Spectral gap of a quantum graph with twelve vertices and 19 wires

The wires are AC, AJ, BK, DF, GJ of length 1; AH, CD, CE, DG, EL, FG, FI, GH of length 2; AB, BI, CH, DJ, EH, IJ of length 3. The Hamiltonian is −d²/dx², with ψ continuous and outgoing slopes that add up to zero at each vertex, so λ₁ = 0. Bound the gap λ₂. Does an extra wire raise it or lower it?

Bounds are rounded outwards (lower ones down, upper ones up). Percentages and ratios come from the printed bounds.

Cutting BK or EL disconnects the graph, so rearrangement compares it only with an interval of the same length 39 (Nicaise): λ₂ ≥ π²/1521 ≥ 0.00648.

From above, take ψ linear on each wire, with A = 0, B = −8, C = 3, D = −1, E = 9, F = −3, G = −1, H = 4, I = −6, J = −1, K = −9, L = 12.

wire | ℓ | ∫ψ′² | ∫ψ | ∫ψ²
AB | 3 | 64/3 | −12 | 64
AC | 1 | 9 | 3/2 | 3
AH | 2 | 8 | 4 | 32/3
AJ | 1 | 1 | −1/2 | 1/3
BI | 3 | 4/3 | −21 | 148
BK | 1 | 1 | −17/2 | 217/3
CD | 2 | 8 | 2 | 14/3
CE | 2 | 18 | 12 | 78
CH | 3 | 1/3 | 21/2 | 37
DF | 1 | 4 | −2 | 13/3
DG | 2 | 0 | −2 | 2
DJ | 3 | 0 | −3 | 3
EH | 3 | 25/3 | 39/2 | 133
EL | 2 | 9/2 | 21 | 222
FG | 2 | 2 | −4 | 26/3
FI | 2 | 9/2 | −9 | 42
GH | 2 | 25/2 | 3 | 26/3
GJ | 1 | 0 | −1 | 1
IJ | 3 | 25/3 | −21/2 | 43
all | 39 | 673/6 | 0 | 2657/3

Its mean is zero, so λ₂ ≤ (673/6)/(2657/3) = 673/5314 ≤ 0.1267.

On all such functions, ∫ψ′² − 0.123∫ψ² has the diagonal (2.546, 1.380, 2.005, 2.005, 1.046, 1.795, 2.213, 1.257, 0.8387, 2.339, 0.959, 0.418) and the off-diagonals −1.0205 for ℓ = 1, −0.541 for ℓ = 2 and −0.3948 for ℓ = 3. Of its pivots 2.55, 1.32, 1.58, 1.82, 0.842, 1.21, 1.45, −0.062, 2.49, 11.3, 0.179, 0.0084, one is negative, so these functions' gap exceeds 0.123. The rest of a general ψ vanishes at the vertices, adds its energy without a cross term, and costs at least π²/9. By Cauchy–Schwarz, 1/λ₂ ≤ 1/0.123 + 9/π², so λ₂ ≥ 0.1105. Dividing the wires into equal elements, the same two arguments give:

length | nodes | lower | upper | width/upper | time
1 | 32 | 0.1167 | 0.1182 | 1.3% | 3 ms
1/2 | 71 | 0.11694 | 0.11729 | 0.30% | 7 ms
1/4 | 149 | 0.116986 | 0.117074 | 0.075% | 20 ms
1/8 | 305 | 0.116998 | 0.117021 | 0.020% | 90 ms

On a wire of length ℓ, a solution of energy k² is fixed by its end values, which allows an exact count. The number of levels below k² is Σ⌊kℓ/π⌋ plus the number of negative Gaussian pivots of the vertex matrix with diagonal Σ cot kℓ and off-diagonals −1/sin kℓ.

Here every kℓ is below π, so only the pivots count.

k | pivots, A to L | count
0.34205 | 7.45, 3.84, 4.62, 5.32, 2.46, 3.55, 4.26, −0.231, 5.92, 31.3, 0.519, 8.9×10⁻⁵ | 1
0.34206 | 7.45, 3.84, 4.62, 5.32, 2.46, 3.55, 4.26, −0.231, 5.92, 31.3, 0.519, −5.7×10⁻⁵ | 2

The count alone gives 0.1169982 ≤ λ₂ ≤ 0.1170051, and its lower bound is 18 times the first one.

An extra wire adds both a connection and some length. The same count is repeated for four of the 66 pairs of vertices, starting where the trial ψ differs most.

added | ℓ | trial ψ at its vertices | new λ₂ ≥ | new λ₂ ≤ | change of midpoint
KL | 1 | −9, 12 | 0.17032 | 0.17033 | +46%
KL | 3 | −9, 12 | 0.13187 | 0.13188 | +13%
KL | 8 | −9, 12 | 0.067565 | 0.067566 | −42%
EJ | 1 | 9, −1 | 0.14585 | 0.14586 | +25%
EJ | 3 | 9, −1 | 0.13121 | 0.13122 | +12%
EJ | 8 | 9, −1 | 0.097665 | 0.097666 | −17%
FK | 1 | −3, −9 | 0.12001 | 0.12002 | +2.6%
FK | 3 | −3, −9 | 0.11198 | 0.11199 | −4.3%
FK | 8 | −3, −9 | 0.078965 | 0.078966 | −33%
BI | 1 | −8, −6 | 0.11240 | 0.11241 | −3.9%
BI | 3 | −8, −6 | 0.10055 | 0.10056 | −14%
BI | 8 | −8, −6 | 0.069825 | 0.069826 | −40%

Among these, the largest rise is 46%, for KL of length 1, and the largest fall is 42%, for KL of length 8.